A random-field ferromagnet on the square lattice, repeating every 24 sites

The infinite square lattice consists of the integer points (x, y), with metric R² = x² + y². Spins σ = ±1 have H = −Σ J σσ′ − Σ η σ, with bonds on the pairs at R² = 1. The couplings have periods (6,0) and (0,4). Counting x from 0 along each row, the rows y = 0 to 3 of a cell are abcdef, ghijkl, mnopqr, stuvwx. Two letters name a bond, which may cross into the next cell. Unless listed, J = 1 and η = 0.

Sample 1: η = −1 on b, l, n, v; η = 1 on p, q; η = −2 on h, k, t, x; η = −3 on a; η = 3 on c; η = −4 on i; η = 4 on d, j, m, o, r.
Sample 2: η = −1 on e; η = −2 on a, b, o; η = 2 on w; η = −3 on f, g, p; η = −4 on c, l, m; η = 4 on n, u, x.
Sample 3: η = −1 on l, v; η = 1 on h, i; η = −2 on d, m, r, s, u; η = 2 on e, n; η = 3 on k, p; η = 4 on j.
Sample 4: η = −1 on m; η = 1 on j, q; η = −2 on b, e; η = 2 on a, g, w, x; η = −3 on d, t, u; η = 3 on r, s; η = −4 on f, k, o; η = 4 on c, i, n, p, v.

Bound each sample's ground-state energy per cell, E₀, over all configurations of the infinite lattice.

Per cell, E = −S + 2W, where S is the sum of the strengths |J| and |η|, and W is that sum over the broken (positive) terms. A path of bonds between opposite fields, written [a…b], must break a bond or an end's field. If such paths are weighted so that those through each term add to at most its strength, their total weight is at most W. Those tried here repeat no letter and have at most 6 terms.

Sample 1 has S = 92. Its shortest candidates have 3 terms ([bc], [ci], [dv], [ij], [io], [jk], [kq], [lr], [mn], [no], [pv], [rx]), and the best weights give W ≥ 10. Breaking bc, ci, ij, io, jk, kq, lr, rx, n, v in every cell (a single letter is a field) would pay for these, but gives [agm] no break. Allowing up to 4, 5 terms (58, 171 candidates) gives 15, 17.
The certificate puts weight 1 on [bc], [ci], [io], [ij], [jk], [no], [pv], [rx], [agm], [cut], [hnm], [mst], [afed], [dvwx], [hglr], [kewq], [lkqr]. So E₀ ≥ −92 + 2·17 = −58.
Setting σ = +1 only on c, d, j, m, o, p, q, r, u, v breaks bc, ci, de, gm, ij, io, jk, kq, lr, mn, ms, no, qw, rx, tu, vw, v, so W = 17 and E₀ = −58. The shortest paths proved 59% of W. A ground state can break terms with spare strength only at zero density, and here these are ab, as, bh, bt, cd, dj, fl, fx, hi, jp, mr, nt, op, ou, pq, sx, uv, a, d, i, j, m, o, r.

Sample 2 has S = 90. Its shortest candidates have 3 terms ([cu], [ew], [fx], [mn], [no], [ou]), and the best weights give W ≥ 6. Breaking cu, ew, fx, mn, no, ou in every cell would pay for these, but gives [asx] no break. Allowing up to 4, 5 terms (27, 97 candidates) gives 12, 14.
The certificate puts weight 1 on [cu], [fx], [mn], [no], [ou], [asx], [btn], [ewx], [ghn], [lrx], [pvw], [pqw], [cdvu], [mstu]. So E₀ ≥ −90 + 2·14 = −62.
Setting σ = +1 only on u, v, w, x breaks cu, dv, ew, fx, ou, pv, qw, rx, sx, tu, n, so W = 14 and E₀ = −62. The shortest paths proved 43% of W.

Sample 3 has S = 76. Its shortest candidates have 3 terms ([de], [dj], [kl], [mn], [pv]), and the best weights give W ≥ 5. Breaking de, dj, kl, mn, pv in every cell would pay for these, but gives [dci] no break. Allowing up to 4, 5 terms (33, 115 candidates) gives 11, 12.
The certificate puts weight 1 on [dj], [kl], [mn], [pv], [dek], [hgm], [icu], [kqr], [nts], [pou], [ewxr], [efas]. So E₀ ≥ −76 + 2·12 = −52.
Setting σ = +1 on the whole cell breaks d, l, m, r, s, u, v, so W = 12 and E₀ = −52. The shortest paths proved 42% of W.

Sample 4 has S = 110. Its shortest candidates have 3 terms ([ab], [af], [bc], [cd], [cu], [dj], [dv], [ew], [fx], [gm], [io], [jk], [kq], [mn], [mr], [ms], [no], [nt], [op], [st], [uv]), and the best weights give W ≥ 17. Breaking ab, af, bc, cd, cu, dv, ew, fx, io, kq, no, nt, op, st, uv, j, m in every cell would pay for these, but gives [bhn] no break. Allowing up to 4 terms (87 candidates) gives 21.
The certificate puts weight 1 on [ab], [af], [cu], [cd], [dj], [dv], [ew], [fx], [io], [kq], [mn], [nt], [no], [op], [st], [uv], [bhi], [cbt], [flr], [glk], [ijk]. So E₀ ≥ −110 + 2·21 = −68.
Setting σ = −1 only on b, d, e, f, k, l, o, t, u breaks ab, af, bc, bh, cd, cu, dj, dv, ew, fx, gl, io, jk, kq, lr, no, nt, op, st, uv, m, so W = 21 and E₀ = −68. The shortest paths proved 81% of W.

All this took 0.1 s, with the cell's paths already listed.